The mean repulsion in the lowest ³Pᵉ level of Fe²²⁺, from bounds on energies

Fe²²⁺ has four electrons around a clamped point nucleus of charge Z = 26. In the continuum, H = Σᵢ(pᵢ²/2 − 26/rᵢ) + Σᵢ<ⱼ 1/rᵢⱼ hartree. The sector ³Pᵉ has spin 1, L = 1 and even parity, with multiplets at E₁ ≤ E₂ ≤ …. Enclose the mean of A = Σᵢ<ⱼ 1/rᵢⱼ in the exact state at E₁.

Bounds are rounded outwards (lower ones down, upper ones up), with the last percentage rounded down. Widths and that percentage come from the printed numbers.

Let E(s) be the lowest ³Pᵉ level of H + sA. Using the exact state as a trial function for it gives E(s) ≤ E₁ + s⟨A⟩. So an upper bound on E₁ and a lower bound on E(s) confine ⟨A⟩, from below if s > 0 and from above if s < 0. With 320 Gaussians exp(−Σ aᵢⱼ rᵢ·rⱼ) times one component of u × v, with u and v linear in the rᵢ, projected on ³Pᵉ, E₁ ≤ −801.34652. That state has ⟨A⟩ = 42.418, which isn't a bound. A separate calculation gives E₁ ≥ −801.349 and E₂ ≥ −762.531.

The free step is s = −1, where the sector begins with 1s²2p² at −845. It gives ⟨A⟩ ≤ 43.654. For comparison, unscreened orbitals (1s²2p²) have, in Slater integrals, F⁰(1s,1s) + 4F⁰(1s,2p) − 2G¹(1s,2p)/3 + F⁰(2p,2p) − F²(2p,2p)/5 = (5/8 + 236/243 − 224/6561 + 93/512 − 9/512)Z ≈ 1.7261Z = 44.879.

Smaller steps need Temple's inequality, and so a lower bound ρ on the second level of H + sA. For s > 0, A ≥ 0 lets ρ stay at −762.531. For s < 0, H + sA = (1 − |s|)H + |s|(H − A), so ρ = −762.531(1 − |s|) − 845|s| will do. We reoptimize the Gaussians for each s, and use the form of the inequality that weights the residual by inverse kinetic energy, in ball arithmetic. The sixth column is the width of E(s)'s enclosure divided by the size of s.
s | ρ | E(s) ≤ | E(s) ≥ | ⟨A⟩ | width per step | seconds
−0.3 | −787.272 | −814.18368 | −814.18777 | ≤ 42.805 | 0.014 | 180
−0.1 | −770.778 | −805.60073 | −805.60423 | ≤ 42.578 | 0.035 | 180
−0.03 | −765.006 | −802.62017 | −802.62365 | ≤ 42.571 | 0.12 | 160
0.03 | −762.531 | −800.07512 | −800.07867 | ≥ 42.261 | 0.12 | 190
0.1 | −762.531 | −797.11725 | −797.12138 | ≥ 42.251 | 0.041 | 170
0.3 | −762.531 | −788.73379 | −788.73994 | ≥ 42.021 | 0.021 | 180

The best steps are 0.03 and −0.03, so 42.261 ≤ ⟨A⟩ ≤ 42.571, a width of 0.73% of 42.418. At s = 0 the same inequality gives E₁ ≥ −801.35003, a width of only 0.0035. The upper bounds at s = 0 and ±0.3 bend as −1.2s², so a step costs about 1.2|s| + 0.0035/|s|. That is least at |s| = 0.054, where the two sides add up to 0.26, against the actual 0.31.

With −801.349 ≤ E₁ ≤ −801.34652, the virial theorem 2E₁ = ⟨A⟩ − 26⟨Σ1/rᵢ⟩ puts ⟨Σ1/rᵢ⟩ in [63.267, 63.280], against 65.00 without repulsion. By Jensen's inequality the mean distance between two electrons is at least 6/42.571 ≥ 0.140, and the trial state's is 0.212. The unscreened 44.879 is at least 5.4% too high.